Superlattice of three kinds of layer, with ε₁, ε₂, ε₃, ε₄, ε₅ and ε₆

An infinite stack has layers of kinds A, B and C. A bracket is 1 if the layers that end at i match it, forwards or backwards, and 0 otherwise, where a dot matches any layer. The energy is the sum over i of w = ε₁[B] + ε₂[AB] + ε₃[AC] + ε₄[BC] + ε₅[A.C] + ε₆[B.C]. Bound the least energy per layer, E₀, over all sequences, for (ε₁, ε₂, ε₃, ε₄, ε₅, ε₆) = (3, −3, −1, 2, 1, −1), (−8, 3, −8, 1, 5, −6) and (2, −1, 1, 1, −1, −2).

A sequence is a walk v → v′ on 9 states, the last two symbols, and w(x) is the cost of appending x. For any function u, u(v′) − u(v) telescopes, so E₀ ≥ min [w + u(v′) − u(v)] over all steps. Any cycle's mean cost is an upper bound, and the best u reaches the minimum mean cycle.

For (3, −3, −1, 2, 1, −1), no step is cheaper than appending A to AB, so E₀ ≥ −3. Howard's policy iteration chooses one step p from each state, at first the cheapest. It keeps the best cycle, reroutes the states that miss it, and solves u(v) = w − (cycle mean) + u(v′) along p. The next round takes the steps of least w + u(v′). The table gives each round's p, after rerouting, and its u.

v | w(A) | w(B) | w(C) | p₁ | u₁
AA | 0 | 0 | 0 | B | 7/4
AB | −3 | 3 | 3 | A | 0
AC | −1 | 5 | 1 | A | 3/2
BA | 0 | 0 | −2 | C | 5/4
BB | −3 | 3 | 1 | A | 0
BC | −1 | 5 | −1 | A | 3/2
CA | 1 | −1 | −1 | B | 3/4
CB | −2 | 2 | 2 | A | 1
CC | 0 | 4 | 0 | A | 5/2

Round 1: repeating (ACAB) gives E₀ ≤ −7/4. Take u = u₁. Then no excess Δ = w + u(v′) − u(v) + 7/4 is negative:

v | u | Δ(A) | Δ(B) | Δ(C)
AA | 7/4 | 7/4 | 0 | 3/2
AB | 0 | 0 | 19/4 | 25/4
AC | 3/2 | 0 | 25/4 | 15/4
BA | 5/4 | 9/4 | 1/2 | 0
BB | 0 | 0 | 19/4 | 17/4
BC | 3/2 | 0 | 25/4 | 7/4
CA | 3/4 | 15/4 | 0 | 3/2
CB | 1 | 0 | 11/4 | 17/4
CC | 5/2 | 0 | 17/4 | 7/4

Δ vanishes along AC → CA → AB → BA → AC, which repeats (ABAC), so E₀ = (ε₁ + 2ε₂ + 2ε₃ + 2ε₆)/4 = −7/4. No other cycle ties. A cheapest fault, …(ABAC) ABABAC (ABAC)…, pays 1/2 on BA → AB. Now vary ε₃ alone. As E₀ is concave, certificates at the crossings and limits (not shown) prove the whole table.

a ground state | E₀ | range
(AC) | ε₃ | ε₃ ≤ −5/2
(ABAC) | (2ε₃ − 5)/4 | −5/2 ≤ ε₃ ≤ −1/2
(AB) | −3/2 | ε₃ ≥ −1/2

For (−8, 3, −8, 1, 5, −6), no step is cheaper than appending C to BA, so E₀ ≥ −8 − 6 = −14.

v | w(A) | w(B) | w(C) | p₁ | u₁ | p₂ | u₂ | p₃ | u₃
AA | 0 | −5 | −3 | B | 3 | C | 0 | C | 9/2
AB | 3 | −8 | 6 | B | 0 | B | 0 | B | 3/2
AC | −8 | −7 | 5 | A | −3 | B | −5 | B | −2
BA | 0 | −5 | −14 | C | −9 | C | −11 | C | −13/2
BB | 3 | −8 | −5 | B | 0 | B | 0 | C | 0
BC | −8 | −7 | −6 | A | −3 | C | −9 | C | −9/2
CA | 5 | −11 | −8 | B | −3 | B | −3 | C | −1/2
CB | 8 | −14 | 1 | B | −6 | B | −6 | B | −9/2
CC | −3 | −13 | 0 | B | −11 | B | −11 | B | −8

Gaps are relative to the full range of the energy per layer, from the minimum to the maximum mean cycle, 21/2.
Round 1: repeating (B) gives E₀ ≤ −8. The worst step, BC → CC, gives E₀ ≥ −6 − 11 + 3 = −14, a gap of 57%.
Round 2: repeating (B) gives E₀ ≤ −8. The worst step, BB → BC, gives E₀ ≥ −5 − 9 = −14, a gap of 57%.
Round 3: repeating (CCBB) gives E₀ ≤ −19/2. Take u = u₃. Then no excess Δ = w + u(v′) − u(v) + 19/2 is negative:

v | u | Δ(A) | Δ(B) | Δ(C)
AA | 9/2 | 19/2 | 3/2 | 0
AB | 3/2 | 9/2 | 0 | 19/2
AC | −2 | 3 | 0 | 17/2
BA | −13/2 | 41/2 | 25/2 | 0
BB | 0 | 6 | 3/2 | 0
BC | −9/2 | 11/2 | 5/2 | 0
CA | −1/2 | 39/2 | 1/2 | 0
CB | −9/2 | 31/2 | 0 | 21/2
CC | −8 | 14 | 0 | 19/2

Δ vanishes along CC → CB → BB → BC → CC, which repeats (BBCC), so E₀ = (ε₁ + ε₄ + 2ε₆)/2 = −19/2. No other cycle ties. A cheapest fault, …(BBCC) BBBCC (BBCC)…, pays 3/2 on BB → BB. Now vary ε₄ alone.

a ground state | E₀ | range
(BC) | ε₄ − 4 | ε₄ ≤ −16
(BBC) | (2ε₄ − 28)/3 | −16 ≤ ε₄ ≤ −4
(BBCC) | (ε₄ − 20)/2 | −4 ≤ ε₄ ≤ 4
(B) | −8 | ε₄ ≥ 4

For (2, −1, 1, 1, −1, −2), no step is cheaper than appending C to BC, so E₀ ≥ −2.

v | w(A) | w(B) | w(C) | p₁ | u₁ | p₂ | u₂ | p₃ | u₃
AA | 0 | 1 | 0 | A | 0 | B | 5/4 | C | 6/5
AB | −1 | 2 | 0 | A | −4 | A | −1/2 | A | 0
AC | 1 | 3 | −1 | C | −2 | C | 0 | C | 2/5
BA | 0 | 1 | −1 | C | −3 | C | −1/4 | C | 1/5
BB | −1 | 2 | −1 | A | −4 | A | −1/2 | C | −4/5
BC | 1 | 3 | −2 | C | −3 | C | −1 | C | −3/5
CA | −1 | −1 | 1 | A | −1 | B | −3/4 | B | −1/5
CB | −2 | 0 | 1 | A | −5 | A | −3/2 | A | −1
CC | 0 | 1 | 0 | A | −1 | B | 1/4 | A | 3/5

Gaps are relative to the full range, 14/5.
Round 1: repeating (A) gives E₀ ≤ 0. The worst step, CA → AB, gives E₀ ≥ −1 − 4 + 1 = −4, a gap of 143%.
Round 2: repeating (CBAC) gives E₀ ≤ −3/4. The worst step, BB → BC, gives E₀ ≥ −1 − 1 + 1/2 = −3/2, a gap of 27%.
Round 3: repeating (ACCAB) gives E₀ ≤ −4/5. Take u = u₃. Then no excess Δ = w + u(v′) − u(v) + 4/5 is negative:

v | u | Δ(A) | Δ(B) | Δ(C)
AA | 6/5 | 4/5 | 3/5 | 0
AB | 0 | 0 | 2 | 1/5
AC | 2/5 | 6/5 | 12/5 | 0
BA | 1/5 | 9/5 | 8/5 | 0
BB | −4/5 | 4/5 | 14/5 | 0
BC | −3/5 | 11/5 | 17/5 | 0
CA | −1/5 | 6/5 | 0 | 12/5
CB | −1 | 0 | 1 | 11/5
CC | 3/5 | 0 | 1/5 | 4/5

Δ vanishes along CC → CA → AB → BA → AC → CC, which repeats (ABACC), so E₀ = (ε₁ + 2ε₂ + 2ε₃ + 2ε₅ + 2ε₆)/5 = −4/5. No other cycle ties. A cheapest fault, …(ABACC) ABCC (ABACC)…, pays 1/5 on AB → BC. Now vary ε₄ alone.

a ground state | E₀ | range
(BC) | 1 + ε₄ | ε₄ ≤ −5
(BCC) | (2ε₄ − 2)/3 | −5 ≤ ε₄ ≤ −2
(BBCC) | (ε₄ − 2)/2 | −2 ≤ ε₄ ≤ 0
(ABCC) | (ε₄ − 4)/4 | 0 ≤ ε₄ ≤ 4/5
(ABACC) | −4/5 | ε₄ ≥ 4/5